A two-dimensional exciton near a dielectric interface

At the distance d = 1 begins a medium with 9 times the permittivity, so v = 1/r − 0.8/√(r² + 4). In excitonic units the relative motion in the continuum plane has H = −½∇² + V, with V = −v. Enclose E, the lowest level with angular momentum m = 3.

Bounds are rounded outwards (lower ones down, upper ones up), and coefficients so as to raise the parabola. Gaps and percentages come from the printed numbers.

On radial functions, with measure r dr, H = −½(d²/dr² + (1/r)d/dr) + 4.5/r² + V. Near 0, v ≈ 1/r − 0.4, and far out v ≈ 0.2/r + 1.6/r³. Since V ≥ −1/r, the Coulomb level with no nodes, n = 7/2, gives E ≥ −1²/(2·3.5²) = −2/49. V is concave in r², so it lies below the parabola −0.003711 + 0.0000001889r² that touches at r = 81. Its frequency is ω = √0.0000003778, so E ≤ −0.003711 + 4ω ≤ −0.001252.

The positive function ψ = r³ (r + 0.96)^(−0.3168) exp(−0.05r) has
  Hψ/ψ = V − 0.00125 + 1.33/r − 1.17084/(r + 0.96) − 0.20858112/(r + 0.96)².
Interval arithmetic shows that this exceeds −0.00174 everywhere, so by Barta's theorem E does too.
Some values, each from the unrounded v:
r | r·v | V | parabola | Hψ/ψ
2 | 0.434 | −0.217 | −0.00371 | 0.0272
7 | 0.231 | −0.0330 | −0.00370 | 0.00540
20 | 0.204 | −0.0102 | −0.00364 | −0.00128
30 | 0.202 | −0.00673 | −0.00354 | −0.00168
50 | 0.201 | −0.00401 | −0.00324 | −0.00172
70 | 0.200 | −0.00286 | −0.00279 | −0.00165
100 | 0.200 | −0.00200 | −0.00182 | −0.00157
200 | 0.200 | −0.00100 | 0.00385 | −0.00143
300 | 0.200 | −6.67e-4 | 0.0133 | −0.00138

Temple's E ≥ ⟨H⟩ − variance/(ρ − ⟨H⟩) needs a floor ρ under all but one level of m = 3. Counting nodes in a staircase below V gives ρ = −0.001019. The trial φ = r³ (1 − (309/1400)r)exp(−0.065r) has Hφ = r³ (10783/70000 + (52221/112000000)r)exp(−0.065r) + (V + 1/r)φ, so ⟨H⟩ ≈ 0.001252 − 0.002846 = −0.001594, the first term being kinetic, with variance 1.04e-7. Subtracting 1.04e-7/0.000575 gives E ≥ −0.00178.

Lehmann's and Ritz's bounds from r³ (1 + (α − 2/7)r)exp(−αr), with a geometric sequence of α chosen afresh in each row. The moments (uncertified) are Ritz's, and the variance is that of the mixture with the highest Temple bound. Gaps are relative to the binding at the best upper bound.
functions | first α | ratio | ⟨r⟩ | ⟨v⟩ | variance | lower | upper | gap/binding | seconds, given the α
1 | 0.065 | – | 78.0 | 0.00285 | 1.0e-7 | −0.00178 | −0.00159 | 0.12 | 0.004
2 | 0.046 | 2 | 71.5 | 0.00331 | 1.0e-7 | −0.001679 | −0.001619 | 0.036 | 0.005
3 | 0.064 | 2 | 71.7 | 0.00323 | 2.2e-8 | −0.001673 | −0.001640 | 0.020 | 0.006
5 | 0.06 | 1.5 | 69.6 | 0.00331 | 2.3e-9 | −0.0016473 | −0.0016440 | 0.0020 | 0.007
8 | 0.06 | 1.3 | 69.4 | 0.00331 | 4.4e-11 | −0.001644248 | −0.001644210 | 2.3e-5 | 0.01
12 | 0.05 | 1.3 | 69.4 | 0.00331 | 1.0e-12 | −0.00164421227 | −0.00164421170 | 3.5e-7 | 0.01

So −0.00164421227 ≤ E ≤ −0.00164421170. Half of the variance comes from r < 26 with one function, and from r < 180 with 12. Relative to the binding energy, the earlier lower bounds fall short of the best upper one by 2380% (Coulomb) and 5.8% (Barta).

Some low levels:
m, level | parabola | lower | upper
0, 1 | −0.144 | −1.6158685 | −1.6158684
1, 1 | −0.00521 | −0.0189706 | −0.0189705
0, 2 | −0.00223 | −0.0326397 | −0.0326395
2, 1 | −0.00223 | −0.0033185 | −0.0033184
1, 2 | −0.001252 | −0.0046154 | −0.0046153
0, 3 | −0.000799 | −0.0061095 | −0.0061094
So 2p lies at least 0.0136 above 2s, with which 1/r makes it degenerate. The first two s levels' upper bounds give binding energies in the ratio 50, against 9 for 1/r.